Two electrons in a tilted box, in one dimension

Two electrons (ħ = m = 1) move in the continuum between hard walls at x = ±3, in the potential v(x) = 0.05x. They have the softened Coulomb repulsion w(r) = 0.5/√(r² + 1). E is the lowest singlet, and E′ the lowest triplet.

Bounds, including those on w, one-electron levels and Onsager's cost, are rounded outwards (lower ones down, upper ones up). Gaps and the percentage recovered come from the printed numbers.

The lowest one-electron levels are:
orbital | free wavenumber | energy to first order in v | certified at least
1 | (1/6)π | 0.137 + 0 | 0.130
2 | (1/3)π | 0.548 + 0 | 0.550
3 | (1/2)π | 1.234 + 0 | 1.234
Dropping w gives E ≥ 2 × 0.130 = 0.260, and w ≥ w(6) ≥ 0.082 raises that to 0.342.

Onsager: w is positive definite, so the two electrons with countercharges 0.9 and 0.9 at −1 and 0.5 have energy ≥ 0, self-terms included. In place of their repulsion, v gains 0.9w(|x + 1|) + 0.9w(|x − 0.5|), at a cost of ½(2 + 0.9² + 0.9²)w(0) + 0.81w(1.5) ≤ 1.130. The new levels give E ≥ 2 × 0.765 − 1.130 = 0.400, recovering 43% of w's effect (about 0.329).

A preliminary trial state gives E ≤ 0.59. Bazley's inequality w ≥ P[P(w + c)⁻¹P]⁻¹P − c holds for any projection P and shift c > 0. If P keeps the orbital products with energy under the cutoff 0.59 + c, all others stay at or above 0.59, and a finite matrix gives the bound. For the orbitals (1,1) alone, ⟨w⟩ ≈ 0.342 would become 1/2.8126 − 0.05 ≈ 0.306 at c = 0.05. The cutoff 0.64 keeps one singlet and gives 0.565. The final trial state's main configurations in the first eight orbitals have these uncertified weights.
orbitals | energy | in that matrix's lowest state | in the final trial state
(1,1) | 2 × 0.130 = 0.260 | 1.0000 | 0.9851
(2,2) | 2 × 0.550 = 1.100 | left out | 0.0097
(1,3) | 0.130 + 1.234 = 1.364 | left out | 0.0035
(1,2) | 0.130 + 0.550 = 0.680 | left out | 0.0014
(3,3) | 2 × 1.234 = 2.468 | left out | 0.0002
all others | – | under 0.0005 | 0.0001

Rayleigh–Ritz gives upper bounds, and gaps are relative to w's effect, 0.329.
c | cutoff | states | lower | upper | gap | time
0.05 | 0.64 | 1 | 0.565 | 0.602 | 11% | 30 ms
1 | 1.59 | 4 | 0.5884 | 0.5901 | 0.52% | 20 ms
3 | 3.59 | 10 | 0.58919 | 0.58935 | 0.049% | 20 ms
10 | 10.59 | 29 | 0.5892375 | 0.5892391 | 0.00049% | 30 ms
So 0.5892375 ≤ E ≤ 0.5892391. The trial state has ⟨w⟩ ≈ 0.316 and largest natural occupations 1.9796, 0.0198, 0.0005, under 0.0001.

The same method encloses the other state.
state | bound without w | main orbitals and weight | lower | upper | minus E
lowest triplet | 0.680 | (1,2), over 99% | 0.8960027 | 0.8960045 | [0.3067636, 0.3067670]

Other repulsions give:
w | E | E′ − E
0.05/√(r² + 1) | [0.29412, 0.29413] | [0.40821, 0.40823]
0.125/√(r² + 1) | [0.34475, 0.34476] | [0.39033, 0.39035]
0.25/√(r² + 1) | [0.42790, 0.42791] | [0.36133, 0.36136]
0.75/√(r² + 1) | [0.74347, 0.74348] | [0.25725, 0.25727]